Bounds on the spread of a π₄ hole in 2-quinolone

2-Quinolone, C₉H₇NO, has the SMILES O=c1ccc2ccccc2[nH]1, whose order numbers its heavy atoms. It is held planar, with these (y, z) in Å: O1 (−0.87, 3.66), C2 (−0.35, 2.55), C3 (1.09, 2.28), C4 (1.58, 1.02), C5 (0.72, −0.13), C6 (1.19, −1.46), C7 (0.31, −2.53), C8 (−1.07, −2.30), C9 (−1.57, −1.00), C10 (−0.68, 0.09), N11 (−1.14, 1.39). Hydrogens lie on the outer bisectors, with C–H = 1.09 Å and N–H = 1.01 Å. Ĥ is the Coulomb Hamiltonian of 8 of its 12 valence π electrons (68 electrons in all are frozen) in 8 orbitals: π₃² π₄² π₅² π₆² of Hartree–Fock (RHF) in 6-31G, and the lowest 4 of the 5 virtual π combinations closest to the STO-3G space. Its rounded integrals define a finite-basis problem, not the continuum one. Energies are in eV, with totals counted from E(RHF) = −474.042 Eh. The Fock levels are π₃ −12.40 (33% on N11), π₄ −11.67 (23% on C4), π₅ −9.18 (28% on C9), π₆ −8.33 (17% each on C5 and C7), π₇ 3.80 (21% on C4), π₈ 5.66 (29% on C10), π₉ 6.71 (18% on C9) and π₁₀ 9.62. Percentages are uncertified weights of orbitals on atoms and, below, of vectors in excitations i → a of the RHF determinant (only the largest are listed).

ψ is the lowest of 1764 ¹A′ states (in Cs). An electron is suddenly removed from π₄. Bound the probability F(t) that the ion is left less than t above ψ, from k Lanczos steps on the normalized hole state. Their diagonal and off-diagonal elements a_k and b_k are fixed by its first 2k energy moments (ψ comes from an untimed, verified diagonalization). Bounds are rounded outwards. Widths are taken from the printed bounds; other table entries, intermediate steps and diagnostics use unrounded values.

The π₄ spin orbital has occupation 0.9809, and its hole spreads over 2352 ²A″ states with mean a₁ = 12.044, against Koopmans' 11.67. The variance, b₁² = 2.457², is 12% π₃ π₄ → π₇, 10% π₅ π₆ → π₇ and 8.1% π₆² → π₇. By Cantelli, F(8) ≤ 2.457²/(2.457² + 4.044²) ≈ 0.270 and F(20) ≥ 7.956²/(2.457² + 7.956²) ≈ 0.912.

With a₂ = 20.726 and b₂ = 5.381, the orthonormal polynomials at t = 14 are p₁ = 1.956/2.457 = 0.7961 and p₂ = (−6.726×0.7961 − 2.457)/5.381 = −1.4517. So a line at 14 can hold at most 1/(1 + 0.7961² + 1.4517²) ≈ 0.268. It does so when the Lanczos matrix is extended to 3×3 with the diagonal element 14 − 5.381×0.7961/(−1.4517) ≈ 17.0, which gives the rounded weights 0.7083 at 10.9, 0.2672 at 14 and 0.0245 at 24.9. By the Chebyshev–Markov–Stieltjes inequalities, its weight below t, without and with that line, encloses the true one: F(14) is in [0.708, 0.976]. No gap is needed.

The chain goes on with (a, b) = (26.7, 9.0), (32.9, 12.9), …, and 32 steps take 190 ms. The table bounds F(t), and its last row the most that any cell of a fine partition of the energy axis can hold:
t | k = 1 | k = 2 | k = 4 | k = 8 | k = 16 | k = 32
8 | [0, 0.270] | [0, 0.065] | [0, 0.007] | [0, 0.002] | [0, 0.001] | [0, 0.001]
10 | [0, 0.592] | [0, 0.320] | [0, 0.090] | [0, 0.042] | [0.001, 0.005] | [0.002, 0.003]
11 | [0, 0.848] | [0, 0.784] | [0, 0.697] | [0, 0.652] | [0.001, 0.152] | [0.002, 0.004]
12 | [0, 1] | [0.118, 0.965] | [0.503, 0.918] | [0.623, 0.898] | [0.833, 0.863] | [0.847, 0.858]
13 | [0.131, 1] | [0.512, 0.972] | [0.751, 0.929] | [0.790, 0.912] | [0.848, 0.873] | [0.856, 0.858]
14 | [0.387, 1] | [0.708, 0.976] | [0.815, 0.943] | [0.833, 0.928] | [0.852, 0.897] | [0.857, 0.873]
16 | [0.721, 1] | [0.843, 0.985] | [0.861, 0.975] | [0.871, 0.967] | [0.890, 0.956] | [0.909, 0.945]
20 | [0.912, 1] | [0.918, 1] | [0.938, 0.996] | [0.951, 0.992] | [0.959, 0.988] | [0.965, 0.984]
any one line | ≤ 1 | ≤ 0.96 | ≤ 0.90 | ≤ 0.87 | ≤ 0.86 | ≤ 0.85

Diagonalization (uncertified) finds the main lines 0.84 at 11.18 (79% π₄ hole), 0.014 at 11.91 (82% π₃ hole), 0.028 at 14.16 (38% π₆² → π₇) and 0.028 at 15.45 (18% π₆² → π₈). The widest interval left, at t = 16, is 0.55 eV from the line at 15.45. By k = 32, at least 15% of the π₄ hole is provably outside its strongest line.

For each hole, the same bounds on F at a window's two ends bound the weight in it:
hole | occupation | a₁ | b₁ | k | heaviest Ritz line | window | weight in it
π₃ | 0.987 | 12.64 | 2.44 | 32 | 0.875 at 11.91 | 10 to 14 | [0.886, 0.888]
π₄ | 0.981 | 12.04 | 2.46 | 32 | 0.841 at 11.18 | 9 to 13 | [0.854, 0.857]
π₅ | 0.970 | 9.70 | 2.41 | 32 | 0.944 at 9.19 | 7 to 11 | [0.948, 0.949]
π₆ | 0.973 | 8.83 | 2.42 | 32 | 0.944 at 8.32 | 6 to 10 | [0.947, 0.948]